The zero-point energy of springs on a graph of six sites and six bonds

Each site has a position x and a momentum p = −i∂/∂x. Enclose the lowest eigenvalue E₀ of
  (a) 2H = Σ pᵢ² + x₁² + x₂² + x₃² + x₄² + x₅² + x₆² + 2(x₁ − x₂)² + 2(x₂ − x₃)² + 2(x₂ − x₄)² + 2(x₄ − x₅)² + 2(x₄ − x₆)² + 2(x₅ − x₆)²
  (b) 2H = Σ pᵢ² + 2x₁² + x₂² + 2x₃² + x₄² + x₅² + x₆² + 3(x₁ − x₂)² + (x₂ − x₃)² + 3(x₂ − x₄)² + (x₄ − x₅)² + (x₄ − x₆)² + (x₅ − x₆)²

Bounds are rounded outwards (lower ones down, upper ones up), and the rounded matrix W has its diagonal lowered where the proof needs it. Percentages come from the rounded numbers as printed.

(a) The potential is xᵀKx/2, with K = [[3, −2, 0, 0, 0, 0], [−2, 7, −2, −2, 0, 0], [0, −2, 3, 0, 0, 0], [0, −2, 0, 7, −2, −2], [0, 0, 0, −2, 5, −2], [0, 0, 0, −2, −2, 5]]. Dropping the springs gives E₀ ≥ 3, and a product of Gaussians gives E₀ ≤ ½Σ√Kᵢᵢ = √3 + √5 + √7 ≤ 6.6139. The exact answer is ½ tr √K, so let W be a rounded, symmetric √K. With A = ∇ + Wx and R = K − W², 2H = A†·A + ΣWᵢᵢ + xᵀRx. If R is diagonally dominant then R ⪰ 0, and ½ tr W is a lower bound. The energy of the state exp(−xᵀWx/2) exceeds that by ¼ tr(RW⁻¹), which is at most (tr R)/(4w) if W ⪰ w > 0.

Keeping only the diagonal and the bonds, take W = [[1.5, −0.5, 0, 0, 0, 0], [−0.5, 2.4, −0.5, −0.4, 0, 0], [0, −0.5, 1.5, 0, 0, 0], [0, −0.4, 0, 2.4, −0.5, −0.5], [0, 0, 0, −0.5, 2, −0.5], [0, 0, 0, −0.5, −0.5, 2]].
Then R = [[0.5, −0.05, −0.25, −0.2, 0, 0], [−0.05, 0.58, −0.05, −0.08, −0.2, −0.2], [−0.25, −0.05, 0.5, −0.2, 0, 0], [−0.2, −0.08, −0.2, 0.58, −0.05, −0.05], [0, −0.2, 0, −0.05, 0.5, −0.25], [0, −0.2, 0, −0.05, −0.25, 0.5]], whose diagonal dominates by 0, 0, 0, 0, 0, 0. So E₀ ≥ 5.9. Gershgorin's discs give w = 1, and E₀ ≤ 5.9 + 3.16/(4·1) = 6.69, which does not improve on the earlier upper bound.

Take W = [[1.64, −0.5, −0.08, −0.06, −0.02, −0.02], [−0.5, 2.5, −0.5, −0.42, −0.06, −0.06], [−0.08, −0.5, 1.64, −0.06, −0.02, −0.02], [−0.06, −0.42, −0.06, 2.5, −0.5, −0.5], [−0.02, −0.06, −0.02, −0.5, 2.1, −0.54], [−0.02, −0.06, −0.02, −0.5, −0.54, 2.1]].
Then R = [[0.0496, 0.0024, 0.008, 0.0136, 0.0024, 0.0024], [0.0024, 0.0664, 0.0024, −0.02, 0.0136, 0.0136], [0.008, 0.0024, 0.0496, 0.0136, 0.0024, 0.0024], [0.0136, −0.02, 0.0136, 0.0664, 0.0024, 0.0024], [0.0024, 0.0136, 0.0024, 0.0024, 0.044, 0.0136], [0.0024, 0.0136, 0.0024, 0.0024, 0.0136, 0.044]], whose diagonal dominates by 0.0208, 0.0144, 0.0208, 0.0144, 0.0096, 0.0096. So E₀ ≥ 6.24. Gershgorin's discs give w = 0.96, and E₀ ≤ 6.24 + 0.32/(4·0.96) = 1897/300 ≤ 6.3234.

Hence 6.24 ≤ E₀ ≤ 6.3234, a gap of 2.5% of the upper bound on what the springs add (6.3234 − 3 = 3.3234). Numerically (uncertified) E₀ ≈ 6.2876, so the lower bound has 57% of the slack.

(b) Now K = [[5, −3, 0, 0, 0, 0], [−3, 8, −1, −3, 0, 0], [0, −1, 3, 0, 0, 0], [0, −3, 0, 6, −1, −1], [0, 0, 0, −1, 3, −1], [0, 0, 0, −1, −1, 3]]. Without springs, E₀ ≥ 2 + √2 ≥ 3.4142, and a product of Gaussians gives E₀ ≤ ½Σ√Kᵢᵢ = √2 + 3√3/2 + √5/2 + √6/2 ≤ 6.3551.

Keeping only the diagonal and the bonds, take W = [[1.9, −0.6, 0, 0, 0, 0], [−0.6, 2.4, −0.2, −0.6, 0, 0], [0, −0.2, 1.5, 0, 0, 0], [0, −0.6, 0, 2.1, −0.3, −0.3], [0, 0, 0, −0.3, 1.5, −0.3], [0, 0, 0, −0.3, −0.3, 1.5]].
Then R = [[1.03, −0.42, −0.12, −0.36, 0, 0], [−0.42, 1.48, −0.22, −0.3, −0.18, −0.18], [−0.12, −0.22, 0.71, −0.12, 0, 0], [−0.36, −0.3, −0.12, 1.05, −0.01, −0.01], [0, −0.18, 0, −0.01, 0.57, −0.19], [0, −0.18, 0, −0.01, −0.19, 0.57]], whose diagonal dominates by 0.13, 0.18, 0.25, 0.25, 0.19, 0.19. So E₀ ≥ 5.45. Gershgorin's discs give w = 0.9, and E₀ ≤ 5.45 + 5.41/(4·0.9) = 2503/360 ≤ 6.9528, which does not improve on the earlier upper bound.

Take W = [[2.1, −0.64, −0.04, −0.1, −0.02, −0.02], [−0.64, 2.64, −0.24, −0.62, −0.04, −0.04], [−0.04, −0.24, 1.68, −0.04, 0, 0], [−0.1, −0.62, −0.04, 2.3, −0.28, −0.28], [−0.02, −0.04, 0, −0.28, 1.64, −0.32], [−0.02, −0.04, 0, −0.28, −0.32, 1.64]].
Then R = [[0.168, −0.0396, −0.0064, 0.0304, 0.0148, 0.0148], [−0.0396, 0.1756, −0.0136, −0.0332, −0.028, −0.028], [−0.0064, −0.0136, 0.1168, 0.0064, −0.0216, −0.0216], [0.0304, −0.0332, 0.0064, 0.1572, −0.0132, −0.0132], [0.0148, −0.028, −0.0216, −0.0132, 0.1276, −0.0308], [0.0148, −0.028, −0.0216, −0.0132, −0.0308, 0.1276]], whose diagonal dominates by 0.062, 0.0332, 0.0472, 0.0608, 0.0192, 0.0192. So E₀ ≥ 6. Gershgorin's discs give w = 0.98, and E₀ ≤ 6 + 0.8728/(4·0.98) ≤ 6.2227.

Hence 6 ≤ E₀ ≤ 6.2227, a gap of 7.9% of the upper bound on what the springs add (6.2227 − 3.4142 = 2.8085). Numerically E₀ ≈ 6.1108, so the upper bound has 50% of the slack.